Testing the correlations of four spins 1/2

Let Cᵢⱼ = 4⟨Sᵢ·Sⱼ⟩, with ħ = 1. Does any state have these values?
  (a) C₁₂ = −0.6, C₁₃ = 0, C₁₄ = −1.2, C₂₃ = −1.2, C₂₄ = 0, C₃₄ = −1.8
  (b) C₁₂ = −1, C₁₃ = −1.6, C₁₄ = 0.4, C₂₃ = 0.4, C₂₄ = −1.6, C₃₄ = −0.6
  (c) C₁₂ = −0.2, C₁₃ = −1.9, C₁₄ = −0.5, C₂₃ = −0.5, C₂₄ = −0.5, C₃₄ = −0.2
  (d) C₁₂ = −0.9, C₁₃ = −0.1, C₁₄ = −0.4, C₂₃ = −1.2, C₂₄ = −0.9, C₃₄ = −1.1

(a) Each lies in a pair's range, [−3, 1]. The total spin S of a group fixes Σ Sᵢ·Sⱼ over its pairs at [S(S+1) − Σ s(s+1)]/2, and two groups with largest spins a ≥ b have a scalar product of at least −b(a + 1). So sums of C have floors, which the tables test on each group of sites.

For three sites, the sum over all pairs is at least 4·(3/4 − 3·(3/4))/2, at S = 1/2. The sum from each site in turn to the rest, such as C₁₂ + C₁₃, is at least 4·(−1/2)·2.
sites | all pairs ≥ −3 | each site with the rest ≥ −4
1 2 3 | −1.8 | −0.6, −1.8, −1.2
1 2 4 | −1.8 | −1.8, −0.6, −1.2
1 3 4 | −3 | −1.2, −1.8, −3
2 3 4 | −3 | −1.2, −3, −1.8

For four sites, the sum over all pairs is at least 4·(0 − 4·(3/4))/2, at S = 0. The sum from each site in turn to the rest, such as C₁₂ + C₁₃ + C₁₄, is at least 4·(−1/2)·(5/2). The three ways of splitting them into two pairs give sums such as C₁₃ + C₁₄ + C₂₃ + C₂₄, of at least 4·(−1)·2.
sites | all pairs ≥ −6 | each site with the rest ≥ −5 | two against two ≥ −8
1 2 3 4 | −4.8 | −1.8, −1.8, −3, −3 | −2.4, −4.8, −2.4

All pass, which alone proves nothing. They belong to the mixture of 60% (3,4)↑₁↓₂ and 40% (1,4)(2,3), where (i,j) is a singlet and an arrow a fully polarized spin.

(b) Each lies in a pair's range, [−3, 1].

sites | all pairs ≥ −3 | each site with the rest ≥ −4
1 2 3 | −2.2 | −2.6, −0.6, −1.2
1 2 4 | −2.2 | −0.6, −2.6, −1.2
1 3 4 | −1.8 | −1.2, −2.2, −0.2
2 3 4 | −1.8 | −1.2, −0.2, −2.2

sites | all pairs ≥ −6 | each site with the rest ≥ −5 | two against two ≥ −8
1 2 3 4 | −4 | −2.2, −2.2, −1.8, −1.8 | −2.4, −0.8, −4.8

All pass. They belong to the mixture of 40% (1,3)(2,4), 40% ↑₁↓₂↓₃↑₄ and 20% (1,2)↓₃↑₄.

(c) Each lies in a pair's range, [−3, 1].

sites | all pairs ≥ −3 | each site with the rest ≥ −4
1 2 3 | −2.6 | −2.1, −0.7, −2.4
1 2 4 | −1.2 | −0.7, −0.7, −1
1 3 4 | −2.6 | −2.4, −2.1, −0.7
2 3 4 | −1.2 | −1, −0.7, −0.7

sites | all pairs ≥ −6 | each site with the rest ≥ −5 | two against two ≥ −8
1 2 3 4 | −3.8 | −2.6, −1.2, −2.6, −1.2 | −3.4, −1.4, −2.8

All pass. They belong to the mixture of 70% (1,3)↓₂↑₄, 20% ↓₁↑₂↓₃↑₄ and 10% (1,4)(2,3).

(d) Each lies in a pair's range, [−3, 1].

sites | all pairs ≥ −3 | each site with the rest ≥ −4
1 2 3 | −2.2 | −1, −2.1, −1.3
1 2 4 | −2.2 | −1.3, −1.8, −1.3
1 3 4 | −1.6 | −0.5, −1.2, −1.5
2 3 4 | −3.2 | −2.1, −2.3, −2

So no state has them: C₂₃ + C₂₄ + C₃₄ = −1.2 − 0.9 − 1.1 = −3.2 is 6.7% beyond its floor.